Can one electron bind four equal nuclei as an irregular planar cluster? Bounding the critical charge with a few certificates

An electron moves around these fixed nuclei, whose positions in bohr are R times these (x, y, z):
  1: charge 1 at (−0.9, −0.3, 0)
  2: charge 1 at (0.2, −0.5, 0)
  3: charge 1 at (−0.3, 0.7, 0)
  4: charge 1 at (1, 0, 0)
E(R) is the ground-state energy. In atomic units, without the constant repulsion between the nuclei, H = −∇²/2 + V, where V is the sum over the nuclei of −(charge)/(distance from the nucleus). Write Δ for ∇².

The nuclei repel with an energy C/R, where C, the sum of their inverse distances at R = 1, is just over 4.778. If every nucleus has charge Z ≤ 2 instead, and all distances are divided by Z, the total energy is Z²(E(R) + ZC/R). An atom and bare nuclei far apart have −Z²/2. So the shape is bound only if
  ZC < −R(E(R) + 1/2).
Variational calculations with many Gaussians find the right side largest near R = 2.4, where E ≈ −1.7311 makes it 2.955 (computed). So the condition can be met up to about Z = 0.618. The task is to prove, without a basis set, that the right side is at most K = 3.05 for every R up to 10.

A few values of R are enough. With lengths in units of R, R²H is the kinetic energy plus R times a fixed potential, so R²E(R) is a minimum of linear functions of R. It is therefore concave, and lies above its chords. It is 0 at R = 0. The claim is that it lies above the parabola −R²/2 − KR. If a proved bound E ≥ e puts it above by a margin
  m = R²(1/2 + e) + KR,
call √(2m) that point's radius. The chord between two points R₁ < R₂ stays above the parabola if R₂ − R₁ is at most the sum of their radii, since the tangent from each point touches the parabola one radius away. So it is enough to cover the range from 0 to 10 with intervals of these radii, the last of them centred at 10 or beyond.

The local energy of φ = exp(−S) is
  W = Hφ/φ = V + ΔS/2 − |∇S|²/2.
For any state ψ, integration by parts gives ⟨ψ|H − W|ψ⟩ = ∫|∇ψ − ψ∇φ/φ|²/2 ≥ 0, so E ≥ inf W (Barta's inequality). Here S must be finite inside the region. It may have cusps, but no kink across a surface, which would add a delta function to W. “Proved” means that W ≥ the bound was verified for all configurations by interval arithmetic on boxes, with 1/r as a coordinate far away, and with each pole bounded through its coefficient. Proved bounds on E, and their radii, are rounded down.

Terms that are alike share a coefficient, and are written as sums:
  Σ is over all the nuclei
  Σ_A is over nucleus 1
  Σ_B is over nucleus 2
  Σ_C is over nucleus 3
  Σ_D is over nucleus 4
  Σ_L is over the pair (1, 2), 1.1R apart
  Σ_M is over the pair (1, 3), 1.2R apart
  Σ_N is over the pair (2, 3), 1.3R apart
Inside a sum, a is the electron's distance from the first nucleus and b from the second. So |∇a| = 1 and Δa = 2/a, and c = ∇a·∇b is the cosine of the angle between the directions to the two nuclei. Also r² = x² + y² + z².

Each new term in S comes from a scan of simple ones, with constants sized from the charges and the variational calculation at that R. Every candidate in turn is added, with all the coefficients roughly optimized, and one is picked by how much of the gap to the computed E it closes, with a penalty for its length. The other candidates shown are sampled afterwards, favouring those that gain, but leaving out any that beat it or nearly tie.

Round 1. Try R = 0.7. There E ≈ −3.87 (computed), which would allow a radius of 0.98. With only the terms Σ_A(a), Σ_B(a), Σ_C(a) and Σ_D(a), S loses too much of the margin. Try about 80 candidates for another term, including these:
  term | best bound | radius
  ln(Σ(1/(3 + a)⁴)) | −4.14 | 0.84
  ln(Σ(1/(1 + a))) | −4.41 | 0.66
  ln(Σ(exp(−a))) | −4.01 | 0.91
Keep ln(Σ(exp(−a))).
With S = 0.01 Σ_A(a) + 0.17 Σ_B(a) + 0.06 Σ_C(a) − 0.005 Σ_D(a) − 2.2 ln(Σ(exp(−a))), E ≥ −4.02 is proved.
So m = 0.7²(1/2 − 4.02) + 3.05×0.7 ≈ 0.410, and the radius is at least 0.9, which reaches from 0 to 1.6. The intervals now reach R = 1.6.

Round 2. Step beyond the intervals by about the last radius, and try R = 2.4. There E ≈ −1.731 (computed), which would allow a radius of 0.68. The terms so far give at best −1.817 (computed), which loses too much of the margin. Try about 270 candidates for another term, including these:
  term | best bound | radius
  ln(Σ_A(exp(−1.2a)) + 0.5 Σ_B(exp(−1.2a)) + Σ_C(exp(−1.2a)) + Σ_D(exp(−1.2a))) | −1.793 | none
  ln(Σ_A(exp(−2a)) + 0.5 Σ_B(exp(−2a)) + Σ_C(exp(−2a)) + Σ_D(exp(−2a))) | −1.807 | none
  ln(Σ_A(exp(−1.2a)) + 1.5 Σ_B(exp(−1.2a)) + Σ_C(exp(−1.2a)) + Σ_D(exp(−1.2a))) | −1.814 | none
  y/√(5 + r²) | −1.816 | none
Keep ln(Σ_A(exp(−1.2a)) + 0.5 Σ_B(exp(−1.2a)) + Σ_C(exp(−1.2a)) + Σ_D(exp(−1.2a))). That is still too low, so try about 260 candidates for another term, including these:
  term | best bound | radius
  Σ_M((a − b)²/(a + b)²) | −1.793 | none
  ln(Σ(exp(−2a))) | −1.779 | none
  ln(Σ_A(exp(−2a)) + 2 Σ_B(exp(−2a)) + Σ_C(exp(−2a)) + Σ_D(exp(−2a))) | −1.776 | none
Keep ln(Σ_A(exp(−2a)) + 2 Σ_B(exp(−2a)) + Σ_C(exp(−2a)) + Σ_D(exp(−2a))). That is still too low, so try about 280 candidates for another term, including these:
  term | best bound | radius
  ln(Σ(1/(3 + a))) | −1.769 | 0.15
  x²y²/(5 + r²)² | −1.776 | none
  Σ_N(1/(5 + ab)) | −1.774 | none
Keep ln(Σ(1/(3 + a))). That is still too low, so try about 250 candidates for another term, including these:
  term | best bound | radius
  Σ_N((a − b)⁴) | −1.763 | 0.30
  Σ_L((a − b)²) | −1.768 | 0.18
  √(5 + r²) | −1.768 | 0.18
Keep Σ_N((a − b)⁴). That is still too low, so try about 270 candidates for another term, including these:
  term | best bound | radius
  Σ_B(1/(2 + a²)) | −1.759 | 0.37
  xy/(2 + r²) | −1.761 | 0.34
  Σ_N(a/(a + b)) | −1.763 | 0.30
Keep Σ_B(1/(2 + a²)). That is still too low, so try about 270 candidates for another term, including these:
  term | best bound | radius
  xy/(2 + r²) | −1.7571 | 0.40
  Σ_L(ab/(5 + a + b)) | −1.7590 | 0.37
  ln(2 Σ_A(exp(−1.2a)) + Σ_B(exp(−1.2a)) + Σ_C(exp(−1.2a)) + Σ_D(exp(−1.2a))) | −1.7564 | 0.41
  Σ_N((a − b)²) | −1.7590 | 0.37
Keep ln(2 Σ_A(exp(−1.2a)) + Σ_B(exp(−1.2a)) + Σ_C(exp(−1.2a)) + Σ_D(exp(−1.2a))). That still loses over half of the margin, but S has reached its limit of 11 terms.
With S = 0.174 Σ_A(a) + 0.123 Σ_B(a) + 0.118 Σ_C(a) + 0.19 Σ_D(a) − 2.333 ln(Σ(exp(−a))) + 0.7 ln(Σ_A(exp(−1.2a)) + 0.5 Σ_B(exp(−1.2a)) + Σ_C(exp(−1.2a)) + Σ_D(exp(−1.2a))) + 0.06 ln(Σ_A(exp(−2a)) + 2 Σ_B(exp(−2a)) + Σ_C(exp(−2a)) + Σ_D(exp(−2a))) + 1.5 ln(Σ(1/(3 + a))) − 0.0003 Σ_N((a − b)⁴) + 0.09 Σ_B(1/(2 + a²)) + 0.09 ln(2 Σ_A(exp(−1.2a)) + Σ_B(exp(−1.2a)) + Σ_C(exp(−1.2a)) + Σ_D(exp(−1.2a))), E ≥ −1.758 is proved.
So m = 2.4²(1/2 − 1.758) + 3.05×2.4 ≈ 0.0739, and the radius is at least 0.38, which reaches from 2.02 to 2.78. That leaves a hole between 1.6 and 2.02.

Round 3. Try R = 1.8, inside the hole. There E ≈ −2.122 (computed), which would allow a radius of 0.69.
With S = 0.177 Σ_A(a) + 0.11 Σ_B(a) + 0.12 Σ_C(a) + 0.18 Σ_D(a) − 2.6 ln(Σ(exp(−a))) + 0.76 ln(Σ_A(exp(−1.2a)) + 0.5 Σ_B(exp(−1.2a)) + Σ_C(exp(−1.2a)) + Σ_D(exp(−1.2a))) + 0.04 ln(Σ_A(exp(−2a)) + 2 Σ_B(exp(−2a)) + Σ_C(exp(−2a)) + Σ_D(exp(−2a))) + 1.5 ln(Σ(1/(3 + a))) − 0.0004 Σ_N((a − b)⁴) + 0.08 Σ_B(1/(2 + a²)) + 0.1 ln(2 Σ_A(exp(−1.2a)) + Σ_B(exp(−1.2a)) + Σ_C(exp(−1.2a)) + Σ_D(exp(−1.2a))), E ≥ −2.155 is proved.
So m = 1.8²(1/2 − 2.155) + 3.05×1.8 ≈ 0.128, and the radius is at least 0.5, which reaches from 1.3 to 2.3. The intervals now reach R = 2.78.

Round 4. Step beyond the intervals by about the last radius, and try R = 3.2. There E ≈ −1.412 (computed), which would allow a radius of 0.92. The terms so far lose over half of the margin, but S has reached its limit of 11 terms.
With S = 0.16 Σ_A(a) + 0.1 Σ_B(a) + 0.084 Σ_C(a) + 0.17 Σ_D(a) − 2.19 ln(Σ(exp(−a))) + 0.7 ln(Σ_A(exp(−1.2a)) + 0.5 Σ_B(exp(−1.2a)) + Σ_C(exp(−1.2a)) + Σ_D(exp(−1.2a))) + 0.07 ln(Σ_A(exp(−2a)) + 2 Σ_B(exp(−2a)) + Σ_C(exp(−2a)) + Σ_D(exp(−2a))) + ln(Σ(1/(3 + a))) − 0.0002 Σ_N((a − b)⁴) + 0.08 Σ_B(1/(2 + a²)) + 0.1 ln(2 Σ_A(exp(−1.2a)) + Σ_B(exp(−1.2a)) + Σ_C(exp(−1.2a)) + Σ_D(exp(−1.2a))), E ≥ −1.446 is proved.
So m = 3.2²(1/2 − 1.446) + 3.05×3.2 ≈ 0.0730, and the radius is at least 0.38, which reaches from 2.82 to 3.58. That leaves a hole between 2.78 and 2.82.

Round 5. Try R = 2.8, inside the hole. There E ≈ −1.551 (computed), which would allow a radius of 0.77. The terms so far lose over half of the margin, but S has reached its limit of 11 terms.
With S = 0.156 Σ_A(a) + 0.12 Σ_B(a) + 0.1 Σ_C(a) + 0.163 Σ_D(a) − 2.28 ln(Σ(exp(−a))) + 0.7 ln(Σ_A(exp(−1.2a)) + 0.5 Σ_B(exp(−1.2a)) + Σ_C(exp(−1.2a)) + Σ_D(exp(−1.2a))) + 0.08 ln(Σ_A(exp(−2a)) + 2 Σ_B(exp(−2a)) + Σ_C(exp(−2a)) + Σ_D(exp(−2a))) + 1.2 ln(Σ(1/(3 + a))) − 0.0002 Σ_N((a − b)⁴) + 0.1 Σ_B(1/(2 + a²)) + 0.09 ln(2 Σ_A(exp(−1.2a)) + Σ_B(exp(−1.2a)) + Σ_C(exp(−1.2a)) + Σ_D(exp(−1.2a))), E ≥ −1.581 is proved.
So m = 2.8²(1/2 − 1.581) + 3.05×2.8 ≈ 0.0650, and the radius is at least 0.36, which reaches from 2.44 to 3.16. The intervals now reach R = 3.58.

Round 6. Step beyond the intervals by about the last radius, and try R = 3.9. There E ≈ −1.234 (computed), which would allow a radius of 1.2. The terms so far lose over half of the margin, but S has reached its limit of 11 terms.
With S = 0.13 Σ_A(a) + 0.062 Σ_B(a) + 0.07 Σ_C(a) + 0.14 Σ_D(a) − 1.97 ln(Σ(exp(−a))) + 0.6 ln(Σ_A(exp(−1.2a)) + 0.5 Σ_B(exp(−1.2a)) + Σ_C(exp(−1.2a)) + Σ_D(exp(−1.2a))) + 0.07 ln(Σ_A(exp(−2a)) + 2 Σ_B(exp(−2a)) + Σ_C(exp(−2a)) + Σ_D(exp(−2a))) + 0.4 ln(Σ(1/(3 + a))) − 0.00012 Σ_N((a − b)⁴) + 0.02 Σ_B(1/(2 + a²)) + 0.1 ln(2 Σ_A(exp(−1.2a)) + Σ_B(exp(−1.2a)) + Σ_C(exp(−1.2a)) + Σ_D(exp(−1.2a))), E ≥ −1.27 is proved.
So m = 3.9²(1/2 − 1.27) + 3.05×3.9 ≈ 0.183, and the radius is at least 0.6, which reaches from 3.3 to 4.5. The intervals now reach R = 4.5.

Round 7. Step beyond the intervals by about the last radius, and try R = 5. There E ≈ −1.058 (computed), which would allow a radius of 1.6. The terms so far lose over half of the margin, but S has reached its limit of 11 terms.
With S = 0.115 Σ_A(a) + 0.026 Σ_B(a) + 0.046 Σ_C(a) + 0.12 Σ_D(a) − 1.88 ln(Σ(exp(−a))) + 0.54 ln(Σ_A(exp(−1.2a)) + 0.5 Σ_B(exp(−1.2a)) + Σ_C(exp(−1.2a)) + Σ_D(exp(−1.2a))) + 0.09 ln(Σ_A(exp(−2a)) + 2 Σ_B(exp(−2a)) + Σ_C(exp(−2a)) + Σ_D(exp(−2a))) + 0.1 ln(Σ(1/(3 + a))) − 0.00006 Σ_N((a − b)⁴) + 0.09 ln(2 Σ_A(exp(−1.2a)) + Σ_B(exp(−1.2a)) + Σ_C(exp(−1.2a)) + Σ_D(exp(−1.2a))), E ≥ −1.09 is proved. (The coefficient of Σ_B(1/(2 + a²)) has rounded to 0, so that term is dropped.)
So m = 5²(1/2 − 1.09) + 3.05×5 ≈ 0.500, and the radius is at least 1, which reaches from 4 to 6. The intervals now reach R = 6.

Round 8. Step beyond the intervals by about the last radius, and try R = 7. There E ≈ −0.891 (computed), which would allow a radius of 2.1.
With S = 0.077 Σ_A(a) + 0.012 Σ_B(a) + 0.02 Σ_C(a) + 0.08 Σ_D(a) − 1.74 ln(Σ(exp(−a))) + 0.5 ln(Σ_A(exp(−1.2a)) + 0.5 Σ_B(exp(−1.2a)) + Σ_C(exp(−1.2a)) + Σ_D(exp(−1.2a))) + 0.1 ln(Σ_A(exp(−2a)) + 2 Σ_B(exp(−2a)) + Σ_C(exp(−2a)) + Σ_D(exp(−2a))) − 0.2 ln(Σ(1/(3 + a))) − 0.00002 Σ_N((a − b)⁴) + 0.02 ln(2 Σ_A(exp(−1.2a)) + Σ_B(exp(−1.2a)) + Σ_C(exp(−1.2a)) + Σ_D(exp(−1.2a))), E ≥ −0.914 is proved.
So m = 7²(1/2 − 0.914) + 3.05×7 ≈ 1.06, and the radius is at least 1.45, which reaches from 5.55 to 8.45. The intervals now reach R = 8.45.

Round 9. The end of the range needs a certificate of its own, so try R = 10. There E ≈ −0.773 (computed), which would allow a radius of 2.5.
With S = 0.02 Σ_A(a) + 0.022 Σ_B(a) + 0.009 Σ_C(a) + 0.02 Σ_D(a) − 1.705 ln(Σ(exp(−a))) + 0.5 ln(Σ_A(exp(−1.2a)) + 0.5 Σ_B(exp(−1.2a)) + Σ_C(exp(−1.2a)) + Σ_D(exp(−1.2a))) + 0.09 ln(Σ_A(exp(−2a)) + 2 Σ_B(exp(−2a)) + Σ_C(exp(−2a)) + Σ_D(exp(−2a))) − 0.35 ln(Σ(1/(3 + a))) − 0.000002 Σ_N((a − b)⁴) + 0.008 ln(2 Σ_A(exp(−1.2a)) + Σ_B(exp(−1.2a)) + Σ_C(exp(−1.2a)) + Σ_D(exp(−1.2a))), E ≥ −0.786 is proved.
So m = 10²(1/2 − 0.786) + 3.05×10 ≈ 1.90, and the radius is at least 1.94, which reaches from 8.06 to 11.94. The intervals now reach R = 11.94.

These 9 certificates prove E(R) ≥ −1/2 − 3.05/R for all R ≤ 10. So at none of those sizes can one electron bind this shape if 0.639 ≤ Z ≤ 2, where the lower end is just over K/C. In particular, H₄³⁺ is not bound in this shape at any of these sizes.